Density-matrix bounds for triplet SiC as its bond stretches, (8e, 8o)

The bond length is set to r = 1.5, 1.72, 2.1, 2.5, 2.9, 3.4 and 4.3 Å. At each point H is the Coulomb Hamiltonian of 8 electrons in the 8 natural orbitals of a ³B₁ CASSCF/cc-pVDZ solution, with 6 inner orbitals (4 a₁, 1 b₁, 1 b₂) kept full. The orbitals are instead those of ³A₂ at 2.9, 3.4 and 4.3 Å. This finite model is defined by its integrals in double precision, and its lower bounds say nothing about the continuum.

Orbitals at 1.72 Å (C2v labels; main atomic weights):
1 (a₁): σ; C 2s 43%, Si 3s 39%
2 (a₁): mixed σ; Si 3s 45%, Si 3p 29%
3 (b₂): π; C 2p 55%, Si 3p 44%
4 (a₁): σ; C 2p 67%, C 2s 16%
5 (b₁): π; C 2p 68%, Si 3p 31%
6 (b₂): π*; Si 3p 55%, C 2p 44%
7 (b₁): π*; Si 3p 69%, C 2p 30%
8 (a₁): σ*; Si 3p 49%, C 2p 19%, C 2s 17%

E(r) is H's lowest triplet eigenvalue, in millihartree (mEh) from −326.595 hartree. The correlation energy will mean its depth below Φ, the high-spin determinant of these orbitals with most weight in that state. How do the lower bounds hold up along this path, and what do they prove about its shape?

Energy bounds are rounded outwards (lower ones down, upper ones up). The gaps and percentages that follow come from the printed numbers.

⟨H⟩ is linear in the one- and two-electron density matrices (the moments), so its minimum under conditions that every state obeys is a lower bound, here certified in interval arithmetic. The minimizing moments are called the optimum. With annihilators a, occupations n = a†a and their total N, ⟨B†B⟩ ≥ 0 for any linear combination B of monomials aa (D), a†a† (Q) or a†a (G). For aaa (T1) or a†aa (T2), the three-electron terms cancel in ⟨B†B + BB†⟩ ≥ 0. With S_z = S = 1, the sum rules are ⟨X(N↑ − 5)⟩ = ⟨X(N↓ − 3)⟩ = ⟨XS₊⟩ = 0 for X = 1 or a†a.

Full CI gives the trial state Ψ, which is numerically exact, so the gaps below are the lower bounds' own slack.
r | state | natural occupations | weight of Φ | correlation energy | E ≤
1.5 Å | ³B₁ | 1.98 1.94 1.92 1.01 0.99 0.08 0.05 0.02 | 0.91 | 83.8 | −51.757
1.72 Å | ³B₁ | 1.98 1.94 1.88 1.02 0.98 0.12 0.06 0.02 | 0.88 | 102 | −101.911
2.1 Å | ³B₁ | 1.97 1.93 1.78 1.01 0.96 0.23 0.08 0.04 | 0.80 | 132 | −69.68
2.5 Å | ³B₁ | 1.97 1.93 1.63 0.98 0.94 0.38 0.10 0.08 | 0.71 | 160 | −14.10
2.9 Å | ³A₂ | 1.97 1.95 1.71 0.81 0.81 0.29 0.23 0.23 | 0.67 | 173 | 19.17
3.4 Å | ³A₂ | 1.96 1.95 1.35 1.00 1.00 0.65 0.05 0.04 | 0.50 | 137 | 32.336
4.3 Å | ³A₂ | 1.96 1.95 1.10 1.00 1.00 0.90 0.05 0.04 | 0.30 | 194 | 33.974
At 3.4 Å and 4.3 Å, Φ is a poor reference. It may lie well above the Hartree–Fock determinant, which would make the relative gaps there look smaller.

Lower bounds, with each gap as a share of the correlation energy:
r | DQ | DQG | DQG+T1 | DQG+T1+T2
1.5 Å | −818 (914%) | −77.1 (30%) | −63.03 (13%) | −52.829 (1.3%)
1.72 Å | −1098 (977%) | −131.5 (29%) | −116.52 (14%) | −103.763 (1.8%)
2.1 Å | −1435 (1034%) | −107.2 (28%) | −91.0 (16%) | −74.05 (3.3%)
2.5 Å | −1639 (1016%) | −57.8 (27%) | −41.8 (17%) | −22.52 (5.3%)
2.9 Å | −1798 (1050%) | −23.2 (24%) | −9.2 (16%) | 8.60 (6.1%)
3.4 Å | −2022 (1500%) | 14.25 (13%) | 25.04 (5.3%) | 31.764 (0.42%)
4.3 Å | −2233 (1169%) | 18.87 (7.8%) | 28.96 (2.6%) | 33.903 (0.037%)
mean seconds | 0.7 | 0.7 | 1.1 | 17

Next is the DQG optimum, uncertified. An eigenvalue is the least value of a condition's mean square over B with coefficients of norm 1 (– if above −10⁻⁵). At every point another triplet is so close that the optimum may resemble a mixture of states.
r | DQG gap | largest difference from Ψ's occupations | T1 eigenvalue | T2 eigenvalue | gap closed by T1
1.5 Å | 25.343 | 0.31 | −0.022 | −0.029 | 56%
1.72 Å | 29.589 | 0.34 | −0.031 | −0.037 | 51%
2.1 Å | 37.52 | 0.40 | −0.044 | −0.047 | 43%
2.5 Å | 43.7 | 0.42 | −0.046 | −0.048 | 37%
2.9 Å | 42.37 | 0.51 | −0.038 | −0.053 | 33%
3.4 Å | 18.086 | 0.23 | −0.032 | −0.042 | 60%
4.3 Å | 15.104 | 0.13 | −0.032 | −0.039 | 67%

At 1.72 Å, Ψ has the leading weights |22211000⟩ 0.876, |22011200⟩ 0.028, |22111100⟩ 0.016 (digits are occupations of that point's natural orbitals, in order). The DQG optimum violates T2, for example on orbitals 3, 5 [π] and 6, 7 [π*]. Take B₁ = a†₅↑a₃↓a₃↑ and B₂ = a†₇↑a₆↑a₃↓ (braces are anticommutators).
rounded mean of | Ψ | DQG
{B₁†, B₁} = n₃↑n₃↓(1−n₅↑) + (1−n₃↑)(1−n₃↓)n₅↑ = n₅↑ + n₃↑n₃↓ − n₃↑n₅↑ − n₃↓n₅↑ | 0.046 | 0.050
{B₂†, B₂} = n₃↓n₆↑(1−n₇↑) + (1−n₃↓)(1−n₆↑)n₇↑ | 0.028 | 0.002
{B₁†, B₂} = −[n₃↓ + (1−n₃↓)]a†₃↑a†₇↑a₆↑a₅↑ = −a†₃↑a†₇↑a₆↑a₅↑ | −0.029 | −0.038
In the last column the cross term's size exceeds the Cauchy–Schwarz limit √(0.050×0.002) = 0.010. For B = B₁ + B₂, ⟨B†B + BB†⟩ = 0.050 + 0.002 − 2×0.038 = −0.024, against 0.016 in Ψ. Alone, this 2×2 block gives E ≥ −131.3, closing 0.7% of the gap.

That optimum also violates T1, for example on orbitals 3 [π] and 6 [π*]. For B = a₆↑a₃↓a₃↑, {B†, B} = n₃↑n₃↓n₆↑ + (1−n₃↑)(1−n₃↓)(1−n₆↑) = 1 − n₃↑ − n₃↓ − n₆↑ + n₃↑n₃↓ + n₃↑n₆↑ + n₃↓n₆↑ has the mean 0.004 in Ψ, but −0.016 in that optimum. Alone, this inequality gains next to nothing.

At 2.5 Å, where the DQG gap is largest in mEh, Ψ has the leading weights |22211000⟩ 0.707, |22011200⟩ 0.106, |22111100⟩ 0.049. The DQG optimum violates T1, for example on orbitals 3 [π] and 6 [π*]. For B = a₆↑a₃↓a₃↑, {B†, B} = n₃↑n₃↓n₆↑ + (1−n₃↑)(1−n₃↓)(1−n₆↑) = 1 − n₃↑ − n₃↓ − n₆↑ + n₃↑n₃↓ + n₃↑n₆↑ + n₃↓n₆↑ has the mean 0.004 in Ψ, but −0.023 in that optimum. Alone, this inequality gains next to nothing.

That optimum also violates T2, for example on orbitals 3, 5 [π] and 7 [π*]. For B = a†₃↓a₇↑a₅↑, {B†, B} = (1−n₃↓)n₅↑n₇↑ + n₃↓(1−n₅↑)(1−n₇↑) = n₃↓ − n₃↓n₅↑ − n₃↓n₇↑ + n₅↑n₇↑ has the mean 0.006 in Ψ, but −0.013 in that optimum. Alone, this inequality gains next to nothing.

At 4.3 Å, Ψ has the leading weights |22111100⟩ 0.454, |22211000⟩ 0.297, |22011200⟩ 0.205. The DQG optimum violates T1, for example on orbitals 2 [C 2sσ] and 4, 7 [C 2pπ]. Take B₁ = a₇↑a₄↓a₂↓ and B₂ = a₇↓a₄↑a₂↓.
rounded mean of | Ψ | DQG
{B₁†, B₁} = n₂↓n₄↓n₇↑ + (1−n₂↓)(1−n₄↓)(1−n₇↑) = 1 − n₂↓ − n₄↓ − n₇↑ + n₂↓n₄↓ + n₂↓n₇↑ + n₄↓n₇↑ | 0.000 | 0.014
{B₂†, B₂} = n₂↓n₄↑n₇↓ + (1−n₂↓)(1−n₄↑)(1−n₇↓) | 0.000 | 0.000
{B₁†, B₂} = [n₂↓ + (1−n₂↓)]a†₄↓a†₇↑a₇↓a₄↑ = a†₄↓a†₇↑a₇↓a₄↑ | 0.000 | 0.030
In the last column B₂ has a mean square of about zero, which by Cauchy–Schwarz leaves no room for such a cross term. For B = B₁ − B₂, ⟨B†B + BB†⟩ = 0.014 + 0.000 − 2×0.030 = −0.046, against 0.000 in Ψ. Alone, this 2×2 block, the better of two tried, gives E ≥ 20.17, closing 8.6% of the gap.

One point's lower bound and another's upper bound enclose E(4.3 Å) − E(1.72 Å), which the trial energies put at 135.885.
conditions | at least | at most | width over that
DQG | 18.87 − (−101.911) = 120.781 | 33.974 − (−131.5) = 165.474 | 33%
DQG+T1 | 28.96 − (−101.911) = 130.871 | 33.974 − (−116.52) = 150.494 | 14%
DQG+T1+T2 | 33.903 − (−101.911) = 135.814 | 33.974 − (−103.763) = 137.737 | 1.4%
DQG+T1 proves that 1.72 Å is the lowest of these points in this orbital space, whereas DQG cannot rule out 2.1 Å.